Density-matrix bounds for quartet ZnP as its bond stretches, (7e, 8o)

The bond length is set to r = 2.1, 2.46, 3, 3.6, 4.2, 4.9 and 6.1 Å. At each point H is the Coulomb Hamiltonian of 7 electrons in the 8 natural orbitals of a ⁴A₂ CASSCF/cc-pVDZ solution, with 19 inner orbitals (10 a₁, 1 a₂, 4 b₁, 4 b₂) kept full. This finite model is defined by its integrals in double precision, and its lower bounds say nothing about the continuum.

Orbitals at 2.46 Å (C2v labels; main atomic weights; outer means beyond the valence shells):
1 (a₁): mainly s (σ); P 3s 75%, Zn 4s 13%
2 (a₁): σ; P 3p 50%, Zn 4s 30%
3 (b₁), 4 (b₂): P 3pπ
5 (a₁): σ*; Zn 4s 49%, P 3p 32%
6 (a₁): partly outer σ
7 (b₁), 8 (b₂): outer P dπ

E(r) is H's lowest quartet eigenvalue, in millihartree (mEh) from −2118.543 hartree. The correlation energy will mean its depth below Φ, the high-spin determinant of these orbitals with most weight in that state. How do the lower bounds hold up along this path, and what do they prove about its shape?

Energy bounds are rounded outwards (lower ones down, upper ones up). The gaps and percentages that follow come from the printed numbers, and are rounded up where marked ≤.

⟨H⟩ is linear in the one- and two-electron density matrices (the moments), so its minimum under conditions that every state obeys is a lower bound, here certified in interval arithmetic. The minimizing moments are called the optimum. With annihilators a, occupations n = a†a and their total N, ⟨B†B⟩ ≥ 0 for any linear combination B of monomials aa (D), a†a† (Q) or a†a (G). For aaa (T1) or a†aa (T2), the three-electron terms cancel in ⟨B†B + BB†⟩ ≥ 0. With S_z = S = 3/2, the sum rules are ⟨X(N↑ − 5)⟩ = ⟨X(N↓ − 2)⟩ = ⟨XS₊⟩ = 0 for X = 1 or a†a.

Full CI gives the trial state Ψ (⁴A₂), which is numerically exact, so the gaps below are the lower bounds' own slack.
r | natural occupations | weight of Φ | correlation energy | E ≤
2.1 Å | 1.98 1.96 1.00 1.00 1.00 0.02 0.02 0.02 | 0.96 | 45.1 | −26.522
2.46 Å | 1.98 1.96 1.00 1.00 1.00 0.03 0.01 0.01 | 0.95 | 46.5 | −46.862
3 Å | 1.98 1.94 1.00 1.00 1.00 0.06 0.01 0.01 | 0.94 | 44.9 | −44.981
3.6 Å | 1.98 1.94 1.00 1.00 1.00 0.06 0.01 0.01 | 0.95 | 38.6 | −47.592
4.2 Å | 1.98 1.94 1.00 1.00 1.00 0.06 0.01 0.01 | 0.95 | 37.9 | −49.324
4.9 Å | 1.98 1.94 1.00 1.00 1.00 0.06 0.01 0.01 | 0.95 | 37.7 | −49.849
6.1 Å | 1.98 1.94 1.00 1.00 1.00 0.06 0.01 0.01 | 0.95 | 37.7 | −49.897

Lower bounds, with each gap as a share of the correlation energy:
r | DQ | DQG | DQG+T1 | DQG+T1+T2
2.1 Å | −163.6 (304%) | −31.53 (11%) | −28.442 (4.3%) | −26.590 (0.15%)
2.46 Å | −169.5 (264%) | −52.92 (13%) | −49.22 (5.1%) | −46.951 (0.19%)
3 Å | −139.4 (210%) | −51.68 (15%) | −47.29 (5.1%) | −45.050 (0.15%)
3.6 Å | −161.6 (295%) | −51.45 (10%) | −48.692 (2.8%) | −47.614 (0.057%)
4.2 Å | −182.0 (350%) | −51.69 (6.2%) | −49.883 (1.5%) | −49.330 (0.016%)
4.9 Å | −200.9 (401%) | −51.693 (4.9%) | −50.206 (0.95%) | −49.851 (≤ 0.0054%)
6.1 Å | −224.4 (463%) | −51.578 (4.5%) | −50.168 (0.72%) | −49.898 (≤ 0.0027%)
mean seconds | 0.3 | 0.6 | 1.1 | 8.2

Next is the DQG optimum, uncertified. An eigenvalue is the least value of a condition's mean square over B with coefficients of norm 1 (– if above −10⁻⁵).
r | DQG gap | largest difference from Ψ's occupations | T1 eigenvalue | T2 eigenvalue | gap closed by T1
2.1 Å | 5.008 | 0.0079 | −0.0057 | −0.0065 | 62%
2.46 Å | 6.058 | 0.011 | −0.0057 | −0.013 | 61%
3 Å | 6.699 | 0.018 | −0.012 | −0.022 | 66%
3.6 Å | 3.858 | 0.020 | −0.011 | −0.020 | 71%
4.2 Å | 2.366 | 0.017 | −0.0098 | −0.018 | 76%
4.9 Å | 1.844 | 0.015 | −0.0084 | −0.015 | 81%
6.1 Å | 1.681 | 0.015 | −0.0081 | −0.014 | 84%

At 2.46 Å, Ψ has the leading weights |22111000⟩ 0.954, |21111100⟩ 0.0093, |12111100⟩ 0.0060 (digits are occupations of that point's natural orbitals, in order). The DQG optimum violates T1, for example on orbitals 1 [mainly s (σ)], 6 [partly outer σ] and 7, 8 [outer P dπ]. Take B₁ = a₈↑a₇↑a₆↓ and B₂ = a₈↑a₇↑a₁↓ (braces are anticommutators).
rounded mean of | Ψ | DQG
{B₁†, B₁} = n₆↓n₇↑n₈↑ + (1−n₆↓)(1−n₇↑)(1−n₈↑) = 1 − n₆↓ − n₇↑ − n₈↑ + n₆↓n₇↑ + n₆↓n₈↑ + n₇↑n₈↑ | 0.9689 | 0.9672
{B₂†, B₂} = n₁↓n₇↑n₈↑ + (1−n₁↓)(1−n₇↑)(1−n₈↑) | 0.0076 | 0.0011
{B₁†, B₂} = [n₇↑n₈↑ − (1−n₇↑)(1−n₈↑)]a†₆↓a₁↓ = −(1 − n₇↑ − n₈↑)a†₆↓a₁↓ | 0.0422 | 0.0504
In the last column the cross term's size exceeds the Cauchy–Schwarz limit √(0.9672×0.0011) = 0.0326. For B = B₁ − 13B₂, ⟨B†B + BB†⟩ = 0.9672 + 169×0.0011 − 26×0.0504 = −0.1573, against 1.1561 in Ψ. Alone, this 2×2 block gives E ≥ −52.90, closing 0.3% of the gap.

That optimum also violates T2, for example on orbitals 1 [mainly s (σ)], 2 [σ], 5 [σ*] and 6 [partly outer σ]. Take B₁ = a†₅↓a₅↑a₁↓, B₂ = a†₆↓a₂↑a₁↓, B₃ = a†₂↓a₆↓a₆↑ and B₄ = a†₂↓a₆↑a₁↓, with {B₁†, B₃} = {B₂†, B₃} = 0.
rounded mean of | Ψ | DQG
{B₁†, B₁} = n₁↓n₅↑(1−n₅↓) + (1−n₁↓)(1−n₅↑)n₅↓ = n₅↓ + n₁↓n₅↑ − n₁↓n₅↓ − n₅↑n₅↓ | 0.9729 | 0.9731
{B₂†, B₂} = n₁↓n₂↑(1−n₆↓) + (1−n₁↓)(1−n₂↑)n₆↓ | 0.9684 | 0.9713
{B₃†, B₃} = (1−n₂↓)n₆↑n₆↓ + n₂↓(1−n₆↑)(1−n₆↓) | 0.9672 | 0.9568
{B₄†, B₄} = n₁↓(1−n₂↓)n₆↑ + (1−n₁↓)n₂↓(1−n₆↑) | 0.0223 | 0.0149
{B₁†, B₂} = −[n₁↓ + (1−n₁↓)]a†₅↑a†₆↓a₅↓a₂↑ = −a†₅↑a†₆↓a₅↓a₂↑ | −0.0054 | −0.0070
{B₁†, B₄} = −[n₁↓ + (1−n₁↓)]a†₂↓a†₅↑a₆↑a₅↓ = −a†₂↓a†₅↑a₆↑a₅↓ | −0.0818 | −0.0946
{B₂†, B₄} = −[n₁↓ + (1−n₁↓)]a†₂↑a†₂↓a₆↓a₆↑ = −a†₂↑a†₂↓a₆↓a₆↑ | 0.0616 | 0.0696
{B₃†, B₄} = −[(1−n₂↓)n₆↑ − n₂↓(1−n₆↑)]a†₆↓a₁↓ = (n₂↓ − n₆↑)a†₆↓a₁↓ | −0.0409 | −0.0488
For B = 2B₁ − B₂ + B₃ + 17B₄, the last column gives ⟨B†B + BB†⟩ = 4×0.9731 + 0.9713 + 0.9568 + 289×0.0149 + 4×0.0070 − 68×0.0946 − 34×0.0696 − 34×0.0488 = −0.3038, against 3.2461 in Ψ. Alone, this 4×4 block gains next to nothing.

At 3 Å, where the DQG gap is largest in mEh, Ψ has the leading weights |22111000⟩ 0.935, |21111100⟩ 0.025, |20111200⟩ 0.012. The DQG optimum violates T2, for example on orbitals 1 [P 3sσ], 2 [σ], 3 [σ*] and 6 [Zn 4pσ]. Take B₁ = a†₆↑a₂↓a₁↓ and B₂ = a†₃↑a₃↓a₁↓.
rounded mean of | Ψ | DQG
{B₁†, B₁} = n₁↓n₂↓(1−n₆↑) + (1−n₁↓)(1−n₂↓)n₆↑ = n₆↑ + n₁↓n₂↓ − n₁↓n₆↑ − n₂↓n₆↑ | 0.936 | 0.948
{B₂†, B₂} = n₁↓(1−n₃↑)n₃↓ + (1−n₁↓)n₃↑(1−n₃↓) | 0.020 | 0.016
{B₁†, B₂} = −[n₁↓ + (1−n₁↓)]a†₂↓a†₃↑a₆↑a₃↓ = −a†₂↓a†₃↑a₆↑a₃↓ | −0.118 | −0.140
In the last column the cross term's size exceeds the Cauchy–Schwarz limit √(0.948×0.016) = 0.123. For B = B₁ + 6B₂, ⟨B†B + BB†⟩ = 0.948 + 36×0.016 − 12×0.140 = −0.156, against 0.240 in Ψ. Alone, this 2×2 block gives E ≥ −51.57, closing 1.6% of the gap.

That optimum also violates T1, for example on orbitals 1 [P 3sσ], 4, 5 [P 3pπ] and 7, 8 [outer P dπ]. Take B₁ = a₅↑a₄↑a₁↓ and B₂ = a₈↑a₇↑a₁↓.
rounded mean of | Ψ | DQG
{B₁†, B₁} = n₁↓n₄↑n₅↑ + (1−n₁↓)(1−n₄↑)(1−n₅↑) = 1 − n₁↓ − n₄↑ − n₅↑ + n₁↓n₄↑ + n₁↓n₅↑ + n₄↑n₅↑ | 0.9762 | 0.9789
{B₂†, B₂} = n₁↓n₇↑n₈↑ + (1−n₁↓)(1−n₇↑)(1−n₈↑) | 0.0032 | −0.0001
{B₁†, B₂} = [n₁↓ + (1−n₁↓)]a†₄↑a†₅↑a₈↑a₇↑ = a†₄↑a†₅↑a₈↑a₇↑ | 0.0233 | 0.0525
The last column's −0.0001 for B₂ is already impossible, and the cross term makes it worse. For B = B₁ − 12B₂, ⟨B†B + BB†⟩ = 0.9789 − 144×0.0001 − 24×0.0525 = −0.2955, against 0.8778 in Ψ. Alone, this 2×2 block gives E ≥ −51.58, closing 1.5% of the gap.

At 6.1 Å, Ψ has the leading weights |22111000⟩ 0.949, |20111200⟩ 0.028, |12210010⟩ 0.0051. The DQG optimum violates T1, for example on orbitals 1 [P 3sσ], 3, 4 [P 3pπ] and 7, 8 [outer P dπ]. Take B₁ = a₄↑a₃↑a₁↓ and B₂ = a₈↑a₇↑a₁↓.
rounded mean of | Ψ | DQG
{B₁†, B₁} = n₁↓n₃↑n₄↑ + (1−n₁↓)(1−n₃↑)(1−n₄↑) = 1 − n₁↓ − n₃↑ − n₄↑ + n₁↓n₃↑ + n₁↓n₄↑ + n₃↑n₄↑ | 0.978 | 0.983
{B₂†, B₂} = n₁↓n₇↑n₈↑ + (1−n₁↓)(1−n₇↑)(1−n₈↑) | 0.001 | −0.001
{B₁†, B₂} = [n₁↓ + (1−n₁↓)]a†₃↑a†₄↑a₈↑a₇↑ = a†₃↑a†₄↑a₈↑a₇↑ | −0.022 | −0.053
The last column's −0.001 for B₂ is already impossible, and the cross term makes it worse. For B = B₁ + 11B₂, ⟨B†B + BB†⟩ = 0.983 − 121×0.001 − 22×0.053 = −0.304, against 0.615 in Ψ. Alone, this 2×2 block, the better of two tried, gives E ≥ −51.362, closing 13% of the gap.

One point's lower bound and another's upper bound enclose E(2.46 Å) − E(6.1 Å), which the trial energies put at 3.035.
conditions | at least | at most | width over that
DQG | −52.92 − (−49.897) = −3.023 | −46.862 − (−51.578) = 4.716 | 255%
DQG+T1 | −49.22 − (−49.897) = 0.677 | −46.862 − (−50.168) = 3.306 | 87%
DQG+T1+T2 | −46.951 − (−49.897) = 2.946 | −46.862 − (−49.898) = 3.036 | 3.0%
DQG+T1+T2 proves that 6.1 Å is the lowest of these points in this orbital space, whereas DQG+T1 cannot rule out 4.9 Å. That order need not hold for the real molecule.